Casimir bounds for a Heisenberg magnet on the infinite union-jack lattice

Site i has spin sᵢ and spin vector Sᵢ (ħ = 1), for which its name also stands. Letters name the sites of a cell, subscripts give the cell's coordinates, and H is the sum of h over all translations. Enclose the ground-state energy per cell, e₀, for
  (a) h = 2a₀₀·b₀₀ + 2a₁₀·b₀₀ + 2a₀₁·b₀₀ + 2a₁₁·b₀₀ − a₀₀·a₁₀ − a₀₀·a₀₁, with spin 1 on site a; 1/2 on site b
  (b) h = a₀₀·b₀₀ + a₁₀·b₀₀ + a₀₁·b₀₀ + a₁₁·b₀₀ + 5a₀₀·a₁₀ + 5a₀₀·a₀₁, with spin 3/2 on site a; 1/2 on site b
  (c) h = 2a₀₀·b₀₀ + 2a₁₀·b₀₀ + 2a₀₁·b₀₀ + 2a₁₁·b₀₀ − a₀₀·a₁₀ − a₀₀·a₀₁, with all spins 1

(a) Giving each term its own lowest eigenvalue, e₀ ≥ −10. Larger blocks can do better, and the addition of angular momenta solves some of them. Translates of a term count as the same term.

If the spins of two groups of sites add up to p ≥ q, the scalar product of their spin vectors is at least −q(p + 1). Allowing stars (a site with some of its neighbours), write h as the sum of the left sides in
  −a₀₀·a₁₀ ≥ −1
  −a₀₀·a₀₁ ≥ −1
  2b₀₀·(a₀₀ + a₁₀ + a₀₁ + a₁₁) ≥ −2·(1/2)·5 = −5
So e₀ ≥ −7. Allowing fully connected groups gains nothing. Allowing bipartite blocks (two groups with every bond between them) gains nothing.

For an upper bound, take the state, repeated in every cell, with
  a₀₀ᶻ = 1, b₀₀ᶻ = −1/2
A bond between separate factors of the state gives ⟨Sᵢᶻ⟩⟨Sⱼᶻ⟩. This gives ⟨h⟩ = 2·(−1/2) + 2·(−1/2) + 2·(−1/2) + 2·(−1/2) − 1 − 1 = −6.

Hence −7 ≤ e₀ ≤ −6, a gap of 17% of the trial energy's depth below the spectrum's mean (at 0).

(b) Term by term, e₀ ≥ −85/2.

Allowing stars, write h as the sum of the left sides in
  (3/2)a₁₁·(a₁₀ + a₀₁ + a₂₁ + a₁₂) ≥ −(3/2)·(3/2)·7 = −63/4
  a₁₁·(b₀₀ + a₁₀ + b₁₀ + a₀₁ + b₀₁ + b₁₁ + a₂₁ + a₁₂) ≥ −(3/2)·9 = −27/2
The shared terms add up: (3/2)·2 + 1·2 = 5 for a₀₀·a₀₁, a₀₀·a₁₀. So e₀ ≥ −117/4 = −29.25.

Over all pairs of a group with total spin S, Σ Sᵢ·Sⱼ = [S(S+1) − Σ sᵢ(sᵢ+1)]/2. Allowing fully connected groups, write h as the sum of the left sides in
  2a₁₁·(a₁₀ + a₀₁ + a₂₁ + a₁₂) ≥ −2·(3/2)·7 = −21
  (1/2)[a₀₀·b₀₀ + a₀₀·a₁₀ + b₀₀·a₁₀] ≥ (1/2)(3/4 − 2·(15/4) − 3/4)/2 = −15/8
  (1/2)[a₀₀·b₀₀ + a₀₀·a₀₁ + b₀₀·a₀₁] ≥ −15/8
  (1/2)[b₀₀·a₁₀ + b₀₀·a₁₁ + a₁₀·a₁₁] ≥ (1/2)(3/4 − 3/4 − 2·(15/4))/2 = −15/8
  (1/2)[b₀₀·a₀₁ + b₀₀·a₁₁ + a₀₁·a₁₁] ≥ −15/8
Here 2·2 + 1/2 + 1/2 = 5 for a₀₀·a₀₁, a₀₀·a₁₀; 1/2 + 1/2 = 1 for a₀₀·b₀₀, a₁₀·b₀₀, a₀₁·b₀₀, a₁₁·b₀₀. So e₀ ≥ −57/2 = −28.5. Allowing bipartite blocks gains nothing.

For an upper bound, take the state, repeated under the translations (x, y) with x + y even, with
  a₀₀ᶻ = −3/2, a₁₀ᶻ = 3/2, b₀₀ᶻ = b₁₀ᶻ = 1/2
Two cells give e₀ ≤ [(−3/2)·(1/2) + (1/2)·(3/2) + (1/2)·(3/2) + (1/2)·(−3/2) + 5·(−3/2)·(3/2) + 5·(−3/2)·(3/2) + (3/2)·(1/2) + (1/2)·(−3/2) + (1/2)·(−3/2) + (1/2)·(3/2) + 5·(3/2)·(−3/2) + 5·(3/2)·(−3/2)]/2 = −45/2 = −22.5.

Hence −28.5 ≤ e₀ ≤ −22.5, a gap of 27% of the trial energy's depth below the spectrum's mean (at 0).

(c) Term by term, e₀ ≥ −18.

Allowing stars, write h as the sum of the left sides in
  −a₀₀·a₁₀ ≥ −1
  −a₀₀·a₀₁ ≥ −1
  2a₁₁·(b₀₀ + b₁₀ + b₀₁ + b₁₁) ≥ −2·1·5 = −10
So e₀ ≥ −12. Allowing fully connected groups gains nothing. Allowing bipartite blocks gains nothing.

For an upper bound, take the state, repeated in every cell, with
  a₀₀ᶻ = 1, b₀₀ᶻ = −1
This gives ⟨h⟩ = 2·(−1) + 2·(−1) + 2·(−1) + 2·(−1) − 1 − 1 = −10.

Hence −12 ≤ e₀ ≤ −10, a gap of 20% of the trial energy's depth below the spectrum's mean (at 0).